Certifying the spin gap of a C₁₀H₁₀ non-Kekulé diradical with one triangle in the Pariser–Parr–Pople model

The molecule is C₁₀H₁₀, with the SMILES [CH2]C([CH2])=C(C=C)C=C1C=C1. Its 10 carbons, numbered in that order, have one π orbital each, and the 10 bonds are 1–2–3, 4–5–6, 7–8–9–10, 2–4, 4–7 and 8–10. The Hamiltonian is H = −t Σ hᵢⱼ + U Σ nᵢ↑nᵢ↓ + Σ Vᵢⱼ(nᵢ − 1)(nⱼ − 1), where hᵢⱼ = Σσ (c†ᵢσ cⱼσ + h.c.) hops along a bond. Here t = 2.4 eV and U = 8 eV. The geometry is idealized as flat, with bonds of 1.4 Å, regular rings, radial bonds from the rings and 120° angles in the chains; 1–2–4–5, 7–4–5–6, 2–4–7–8 and 4–7–8–10 are trans. The last sum has each pair of atoms once. At r Å apart, Vᵢⱼ is the screened form U/(2√(1 + 0.6117r²)) rounded to 0.01 eV, which at the shortest distances gives 2.70 eV at 1.40 Å, 1.87 eV at 2.42 Å and 1.71 eV at 2.70 Å.

For 10 π electrons in this finite lattice model, E(S) is the lowest energy with total spin S. Which spin lies lowest, and by how much?

Bounds are rounded outwards (lower ones down, upper ones up). Gaps and ratios come from the rounded numbers.

The Hückel levels are −5.5028, −4.6558, −2.8937, −1.5288, 0, 0.7776, 2.4000, 2.7919, 3.5017 and 5.1098 eV, so 10 free electrons close a shell below a gap of 0.7776 eV. Atom by atom, the frontier orbitals are (0.71, 0, −0.71, 0, 0, 0, 0, 0, 0, 0) at 0 eV and (0.24, −0.08, 0.24, −0.46, −0.16, 0.51, 0.39, 0.33, −0.25, −0.25) at 0.7776 eV. The odd ring on atoms 8, 9 and 10 puts the graph outside Lieb's theorem. The table has the first four of the six possible spins.

S | multiplets | free electrons | E(S) ≤ (Lanczos vector)
0 | 19,404 | −29.16 | −17.269
1 | 29,700 | −28.38 | −17.644
2 | 12,375 | −24.46 | −15.431
3 | 1,925 | −18.77 | −11.865

The trial states suggest Δ = E(0) − E(1) ≈ 0.375 eV, but a positive lower bound on Δ needs a lower bound on E(0) above −17.644 eV. We minimize ⟨H⟩ over moments for which ⟨A†B⟩ is a positive semidefinite matrix, and verify the dual solution in interval arithmetic. The sector enters as ⟨A†Z⟩ = 0 for Z = Σnᵢ − 10 and the total Sᶻ − S and S⁺, which annihilate a multiplet's top state. Rung 0 draws A and B from 1, cᵢσ, nᵢ, nᵢ↑nᵢ↓, cᵢ↑cᵢ↓ and the spins Sᵢ, and each later rung adds a family, all together with adjoints, spin-rotated images and i ↔ j.

rung | added | moments | seconds | E(0) ≥ | E(1) ≥ | Δ ≥ | Δ ≤
0 | – | 335 and 615 | 0.3 | −27.537 | −27.532 | −9.893 | 10.263
1 | nᵢ↓cᵢ↑ on the 10 atoms | 470 and 885 | 0.7 | −20.271 | −19.559 | −2.627 | 2.290
2 | c†ᵢσ cⱼσ′ and cᵢσ cⱼσ′ on the 10 bonds | 1012 and 2341 | 9.8 | −18.694 | −18.310 | −1.050 | 1.041
3 | Sᶻᵢcⱼ↑ + S⁻ᵢcⱼ↓ on the 10 bonds | 1457 and 3237 | 17 | −18.104 | −18.004 | −0.460 | 0.735

No rung proves Δ > 0: the last leaves 0.835 eV between the bounds on E(0), which is 2.2 times the expected gap. The differences of each rung's two lower bounds, −0.712, −0.384 and −0.100 eV from rung 1 on, are only estimates, and rungs 1, 2 and 3 have the sign opposite to the trial states'.

Fixing Sᶻ = 0 alone could never prove this order, since the triplet has such a component too. At rung 1 the bound with no condition on the spin is −20.271 eV, against −20.271 eV for S = 0.

Some uncertified moments at rung 3, beside the trial states', are:

moment | S = 0, optimum | S = 0, trial | S = 1, optimum | S = 1, trial
⟨Sᶻ₁⟩ | 0.000 | 0.000 | 0.323 | 0.336
⟨Sᶻ₂⟩ | 0.000 | 0.000 | −0.082 | −0.100
⟨Sᶻ₃⟩ | 0.000 | 0.000 | 0.322 | 0.336
⟨Sᶻ₄⟩ | 0.000 | 0.000 | 0.147 | 0.191
⟨Sᶻ₅⟩ | 0.000 | 0.000 | −0.044 | −0.072
⟨Sᶻ₆⟩ | 0.000 | 0.000 | 0.162 | 0.183
⟨Sᶻ₇⟩ | 0.000 | 0.000 | −0.010 | −0.051
⟨Sᶻ₈⟩ | 0.000 | 0.000 | 0.105 | 0.137
⟨h₁₂⟩ | 1.146 | 1.233 | 1.129 | 1.140
⟨h₂₃⟩ | 1.147 | 1.240 | 1.132 | 1.142
⟨h₂₄⟩ | 0.809 | 0.484 | 0.835 | 0.803
⟨h₄₅⟩ | 0.998 | 1.053 | 0.968 | 0.928
⟨h₄₇⟩ | 1.084 | 1.095 | 1.025 | 0.977
⟨h₅₆⟩ | 1.411 | 1.368 | 1.448 | 1.487
⟨h₇₈⟩ | 1.256 | 1.270 | 1.303 | 1.374
⟨h₈₉⟩ | 0.723 | 0.643 | 0.712 | 0.640
electrons per orbital at −1.5288 | 1.823 | 1.826 | 1.801 | 1.806
electrons per orbital at 0.0000 | 1.062 | 1.000 | 1.004 | 1.000
electrons per orbital at 0.7776 | 0.861 | 0.953 | 0.944 | 1.008
electrons per orbital at 2.4000 | 0.155 | 0.090 | 0.164 | 0.091

For the plain Hubbard model on the same graph, in units of t, the first rungs give these lower bounds on Δ.

model | E(1) ≤ | E(0) ≤ | difference | rung 1 | rung 2
Hubbard, U = 1t | −9.638 | −9.664 | −0.026 | −0.359 | −0.214
Hubbard, U = 2t | −7.815 | −7.676 | 0.139 | −0.668 | −0.386
Hubbard, U = 4t | −5.290 | −5.131 | 0.159 | −1.183 | −0.681